The ground-state spin of Mn₇Fe₆ as a 13-site fragment of the face-centred cubic lattice

Sites 1, 4, 6, 7, 8, 10, 13 are Mn³⁺ (s = 2); sites 2, 3, 5, 9, 11, 12 are Fe³⁺ (s = 5/2). H = Σ J Sᵢ·Sⱼ over 24 bonds (model values, cm⁻¹):
J = 50 on 2–3, 2–5, 3–5, 9–11, 9–12, 11–12
J = 30 on 1–2, 1–3, 2–4, 2–7, 3–6, 3–7, 4–5, 5–6, 5–7, 7–9, 7–11, 7–12, 8–9, 8–11, 9–10, 10–12, 11–13, 12–13
Without diagonalizing, which total spin from 0 to 29 has the least energy E(S)? M is the total Sᶻ.

Bounds, including those in the coupled state's steps, are rounded outwards (lower ones down, upper ones up). Differences and the percentage come from the printed bounds.

Lieb–Mattis fails on the loop 1–2–3–1, with its 3 antiferromagnetic bonds. A best collinear state turns 2, 3, 9, 11 down and frustrates 2–3, 4–5, 5–6, 5–7, 7–12, 9–11, 10–12, 12–13, for an energy −4575 + 2×1525 = −1525 and |M| = 9. Others tie with it at |M| = 1, 3, 5 and 7.

S(A) sums the spins on the sites A, and a ⊗ b → c gives the sizes of two spins and of their sum. In a coupled state Sᵢ acts as gᵢS(A) (projection theorem), with g = 1 at first. Joining A to B adds the energy K times the product S(A)·S(B), where K = Σ J gᵢgⱼ over the bonds between them:
  Align S(1,5) to 9/2: g = 4/9 for s = 2 and 5/9 for s = 5/2.
  Align S(2,6) to 9/2: g = 4/9 for s = 2 and 5/9 for s = 5/2.
  Align S(3,4) to 9/2: g = 4/9 for s = 2 and 5/9 for s = 5/2.
  Align S(8,12) to 9/2: g = 4/9 for s = 2 and 5/9 for s = 5/2.
  Align S(9,13) to 9/2: g = 4/9 for s = 2 and 5/9 for s = 5/2.
  S(1,5) with S(2,6), 9/2 ⊗ 9/2 → 4: product (20 − 24.75 − 24.75)/2 = −14.75, K = 2×30×(4/9)×(5/9) + 50×(5/9)×(5/9) = 2450/81, energy < −446.1; g scales by 1/2 and 1/2.
  S(1,2,5,6) with S(3,4), 4 ⊗ 9/2 → 3/2: product (3.75 − 20 − 24.75)/2 = −20.5, K = 2×30×(2/9)×(5/9) + 2×50×(5/18)×(5/9) + 2×30×(5/18)×(4/9) = 2450/81, energy −50225/81; g scales by (20 − 20.5)/3.75 = −2/15 and 17/15.
  S(1…6) with S₇, 3/2 ⊗ 2 → 1/2: product (0.75 − 3.75 − 6)/2 = −4.5, K = 2×30×(−1/27) + 30×(17/27) = 50/3, energy −75; g scales by (3.75 − 4.5)/0.75 = −1 and 2.
  S(8,12) with S(9,13), 9/2 ⊗ 9/2 → 4: product (20 − 24.75 − 24.75)/2 = −14.75, K = 2×30×(4/9)×(5/9) + 50×(5/9)×(5/9) = 2450/81, energy < −446.1; g scales by 1/2 and 1/2.
  S(8,9,12,13) with S₁₀, 4 ⊗ 2 → 2: product (6 − 20 − 6)/2 = −10, K = 2×30×(5/18) = 50/3, energy −500/3; g scales by (20 − 10)/6 = 5/3 and −2/3.
  S(1…7) with S(8,9,10,12,13), 1/2 ⊗ 2 → 5/2: product (8.75 − 0.75 − 6)/2 = 1, K = 2×30×(25/54)×2 = 500/9, energy 500/9; g scales by (0.75 + 1)/8.75 = 1/5 and 4/5.
  S(1…10,12,13) with S₁₁, 5/2 ⊗ 5/2 → 0: product (0 − 8.75 − 8.75)/2 = −8.75, K = 30×(2/5) + 2×30×(8/27) + 2×50×(10/27) = 1804/27, energy −15785/27.
So min E ≤ −2×446.1 − 50225/81 − 75 − 500/3 + 500/9 − 15785/27 < −2283.0, with S = 0. A matrix-product state certifies E(3) ≤ −2360.3. Any sector with a lower bound above that is out.

Split H − 200M into solvable pieces, whose minima add up to a lower bound. M′ is a piece's own M:
  20 S₂·S(1,4) − 90M′ is least at 5/2 ⊗ 4 → 7/2: 20×(−6.5) − 90×(7/2) = −445; likewise S₃·S(1,6), S₅·S(4,6), S₉·S(8,10), S₁₁·S(8,13) and S₁₂·S(10,13)
  5 S(1,2,3)² − 20M′ is least at spin 1: 5×2 − 20×1 = −10; likewise S(2,4,5)², S(3,5,6)², S(8,9,11)², S(9,10,12)² and S(11,12,13)²
  5 S(2,3,5)² is least at spin 1/2: 5×0.75 = 3.75; likewise S(9,11,12)²
  15 S(2,3,5,7)² − 70M′ is least at spin 3/2: 15×3.75 − 70×(3/2) = −48.75; likewise S(7,9,11,12)²
Bonds in several pieces get their full J: 20 + 10 = 30 on 1–2; 30 + 2×10 = 50 on 2–3 (and bonds equivalent by symmetry). The pieces' fields total 2×90 + 20 = 200 on 1, 4, 6, 8, 10, 13; 90 + 70 + 2×20 = 200 on 2, 3, 5, 9, 11, 12; 2×70 = 140 on 7. The field missing on single spins costs at most 60×2 = 120. Subtract the squares' s(s+1) terms, 1935. The sum is −6×445 − 6×10 + 2×3.75 − 2×48.75 − 120 − 1935 = −4875, so at M = S, E(S) ≥ −4875 + 200S. That reaches −2360.3 at S ≈ 12.57, and excludes S ≥ 13.

A moment bound minimizes ⟨H⟩ requiring only ⟨O†O⟩ ≥ 0 for spin polynomials O of a given degree (at degree 3, scalars and vectors on connected sites), and that S² acts as S(S+1) in the moments used. Optimality adds two facts about a sector's lowest state: ⟨[H, Sᵢ·Sⱼ×Sₖ]⟩ = 0, and ⟨[O, [H, O]]⟩ ≥ 0 for O = Σ c Sᵢ·Sⱼ. Certified bounds on E(S) (costs are for S = 3), with a dash where one wasn't run:
S | multiplets | degree 1 (9 moments, <0.1 s) ≥ | degree 2 (156, 0.2 s) ≥ | + optimality (156, 0.5 s) ≥ | + degree 3 (620, 2 s) ≥ | trial ≤
0 | 3,828,126 | −2732.4 | −2365.7 | −2357.2 | – | −2283.0
1 | 1.1×10⁷ | −2772.1 | −2394.7 | −2385.4 | −2361.3 | −2343.7
2 | 1.8×10⁷ | −2794.5 | −2418.6 | −2407.1 | −2375.8 | −2352.6
3 | 2.2×10⁷ | −2810.0 | −2434.3 | −2421.2 | −2384.4 | −2360.3
4 | 2.6×10⁷ | −2818.3 | −2440.6 | −2426.8 | −2385.5 | −2355.9
5 | 2.7×10⁷ | −2817.9 | −2434.1 | −2421.1 | −2377.0 | −2351.9
6 | 2.7×10⁷ | −2807.1 | −2412.6 | −2400.9 | −2356.4 | –
7 | 2.5×10⁷ | −2783.8 | −2374.6 | −2363.6 | −2320.7 | –
8 | 2.2×10⁷ | −2745.8 | −2318.4 | – | – | –
9 | 1.9×10⁷ | −2690.8 | −2242.2 | – | – | –
10 | 1.6×10⁷ | −2616.9 | −2144.7 | – | – | –
11 | 1.2×10⁷ | −2522.5 | −2024.3 | – | – | –
12 | 9,026,311 | −2406.5 | −1879.6 | – | – | –
The spins not listed are already excluded.

Degree 1 removes none; degree 2 removes S = 8 to 12; optimality removes S = 0; degree 3 removes S = 6 and 7. E(3) is enclosed to 24.1 cm⁻¹ (1.0% of 2360.3). The bounds don't decide among S = 1 to 5. The trial energy for S = 4 is 4.4 cm⁻¹ above that for 3, and E(4) is enclosed to 29.6.

Uncertified mean ⟨Sᶻᵢ⟩ at M = S = 3 in the last relaxation (trial state in brackets): 0.72 (0.69) on {1,4,6,8,10,13}, −0.50 (−0.46) on {2,3,5,9,11,12}, 1.64 (1.58) on {7}. Over all sites they add up to M, apart from rounding.